Stark shift of 2-fluoro-3-methylpyridine at 1 kV/cm

Treat 2-fluoro-3-methylpyridine (SMILES Cc1cccnc1F) as a rigid rotor with principal axes a, b and c, ignoring nuclear spin. Its calculated dipole (B3LYP/def2-SVPD) is 0.77 D along the a axis and 3.24 D along the b axis. With no angular momentum about the field, a state is a function of the field's direction n = (x, y, z) in the frame (a, b, c). In GHz, with its rounded rotational constants, a coupling of 0.5034 per D·kV/cm and L = −i n×∇ on the unit sphere,

H = 3.3 L_x² + 2.26 L_y² + 1.35 L_z² − 0.39x − 1.63y.

Bound its lowest eigenvalue E, and how well 1 kV/cm orients the dipole. All claims are about this model, not about experiment.

Bounds, including derived ones and any figure marked "at least", are rounded outwards (lower ones down, upper ones up), and the field term's minimum is rounded down. Gaps and percentages come from the printed bounds.

The field term alone gives E ≥ −1.67601. To use the kinetic energy, take Barta's bound E ≥ min Hψ/ψ with ψ = exp(k·n). The linear part of this local energy is (3.61k_x − 0.39)x + (4.65k_y − 1.63)y, when k_z = 0, and the rest is −3.3(n×k)_x² − 2.26(n×k)_y² − 1.35(n×k)_z². Cancelling the linear part, with k ≈ (0.108, 0.351, 0), proves E ≥ −0.432. The better choice k = (0.09, 0.3, 0) has

Hψ/ψ ≈ −0.0651x − 0.235y − 0.1215x² + 0.0729xy − 0.0109y² − 0.3153z².

Add 0.316(x² + y² + z² − 1), which is zero, and complete the squares:

0.1945(x + 0.1874y − 0.1674)² + 0.2982(y − 0.3735)² + 0.000694z² − 0.3631.

Done in exact fractions, this gives E ≥ −0.364.

From above, k = (0.104, 0.34, 0) has |⟨n⟩| = coth 2|k| − 1/(2|k|) = 0.2294092, with |k| = 0.3555503, and energy (0.2294092/0.3555503)(1.805·0.104² + 2.325·0.34² − 0.39·0.104 − 1.63·0.34). Hence E ≤ −0.19773.

For a convergent ladder, keep the spherical harmonics up to J, and within the rest replace the field term by its minimum, about −1.67601. That lowers H and leaves only shell J + 1 coupled; higher shells lie above 1.35(J + 2)(J + 3) − 1.67601. At J = 0 the coupled levels solve E = −0.39²/[3(1.934 − E)] − 1.63²/[3(2.974 − E)], the rest of shell 1 lies at 3.884, and the bound is the least of all these.

J | lower | Ritz (upper) | gap/|E| | time
0 | −0.30 | 0 | 151% | 5 ms
1 | −0.1988 | −0.1960 | 1.4% | 5 ms
2 | −0.1983536 | −0.1983476 | 0.0030% | 5 ms
3 | −0.19835312 | −0.19835310 | 1.0×10⁻⁵% | 6 ms

So the exponentials miss E by 84% from below and 0.31% from above, and the ladder passes them at J = 0 and J = 2. Second-order perturbation theory, −(0.39²/3.61 + 1.63²/4.65)/3 = −0.20450, is too low by at least 0.0061. Harmonic libration about the field, with quanta 2.127 and 3.297, gives half their sum less 1.67601, or 1.036, too high by at least 1.2. Taken alone, the dipole along a gives [−0.014005, −0.014004] and the dipole along b gives [−0.18521, −0.18520]; their sum is too low by at least 0.00085.

E is concave in the field, and its slope against the relative field is −√(0.39² + 1.63²)⟨cos⟩, for the angle between dipole and field. At 0.99 and 1.01 kV/cm it is at least −0.194519 and −0.202223, against at most −0.198353 midway. So (−0.194519 + 0.198353)/0.01 ≤ √(0.39² + 1.63²)⟨cos⟩ ≤ (−0.198353 + 0.202223)/0.01, and for 2-fluoro-3-methylpyridine ⟨cos⟩ lies in [0.2287, 0.2310]. The last Ritz state has ⟨n⟩ = (0.067, 0.22, 0), uncertified, for a dipole along (0.233, 0.973, 0). The next eigenvalue of this H, 3.61 above E without a field, lies in [3.544005, 3.544006] by the last row's matrices, which is 3.74235 to 3.74236 above it.

Gaps and ratios use the printed bounds unless stated. Intermediate decimals and uncertified values are each rounded from full precision. The comparisons with E use the table's best bounds, which are tighter than the worked exponentials'.